Is there a bond in the 14oπ state of CH⁶⁺?

An electron in ℝ³ has H = −½Δ − 6/r_A − 1/r_B in atomic units, with A and B fixed R apart. In ξ = (r_A+r_B)/R and η = (r_B−r_A)/R, the level that becomes 14o in the united atom, 14oπ, has axial angular momentum m = 1, 2 nodes in ξ and 10 nodes in η. With its energy E(R), does W = E + 6/R have a well, or dip under its limit at infinite R?

Bounds are rounded outwards (lower ones down, upper ones up), with distances after "good to" rounded up. The percentage and the limit on t come from the printed numbers, and are rounded down.

The levels 4pπ, 5dπ, … differ only in η nodes and never cross. At large R the first 10 go to A's n = 4 to 13, so 14oπ ends at −9/98 on A, with n = 14 and parabolic numbers n₁ = 2, n₂ = 10. There W ≈ −9/98 + 5/R − 28/R² − 1029/(2R³) (uncertified), which repels at long range through the charges 1 and 5 of the fragments.

With E = −2p²/R², 2r_Ar_B(H−E) is the sum of X = −∂(ξ²−1)∂ + 1/(ξ²−1) + p²(ξ²−1) − 7Rξ on ξ > 1 and Y = −∂(1−η²)∂ + 1/(1−η²) + p²(1−η²) − 5Rη on |η| < 1. X's third eigenvalue α and Y's eleventh β grow with p and cancel at the level, so 14oπ lies above a trial energy exactly when α + β > 0 there. On Laguerre and Legendre series, X and Y are diagonal plus a sum of squares. Dropping the squares beyond a cut gives exact floors under α and β, and zeroing the coefficients beyond it gives ceilings. At R = 48, cuts at N Laguerre and L Legendre terms give:
N | L | W ≥ | W ≤ | above −9/98?
4 | 14 | −0.1248 | 0.0237 | undecided
4 | 16 | −0.0759 | 0.0113 | yes
5 | 18 | −0.0508 | −0.0014 | yes
6 | 20 | −0.0180 | −0.0065 | yes
6 | 23 | −0.0101 | −0.0085 | yes
7 | 26 | −0.0089 | −0.0088 | yes

By the virial theorem the product RE falls as R grows, with slope −⟨−½Δ⟩. So a floor under E at R keeps W ≥ −9/98 inwards as far as (RE + 6)/(−9/98). From R = 200:
E(200) ≥ −0.0977, so RW ≥ 200×(−0.0977) + 6 = −13.54, good to 148.
E(148) ≥ −0.101, so RW ≥ 148×(−0.101) + 6 = −8.948, good to 98.
E(98) ≥ −0.106, so RW ≥ 98×(−0.106) + 6 = −4.388, good to 48.
E(48) ≥ −0.134, so RW ≥ 48×(−0.134) + 6 = −0.432, good to 5.
E(5) ≥ −0.126, so RW ≥ 5×(−0.126) + 6 = 5.37, which isn't negative.
These 5 steps (0.1 s) prove W ≥ −9/98 for all R ≤ 200. They exclude neither a well above −9/98 nor one beyond 200. The 5/R alone would allow steps of 5/(9/98) ≈ 54.4; the first is 52, and the shortest but the last 43.

At R = 48, E ≤ −0.13385 lies at least 0.042 under −9/98, which is at least 33.6% of the repulsion 6/48. Multiplying both charges by t and dividing R by t multiplies E by t² and the repulsion by t³, so 14oπ would dip under its limit for t < 0.336.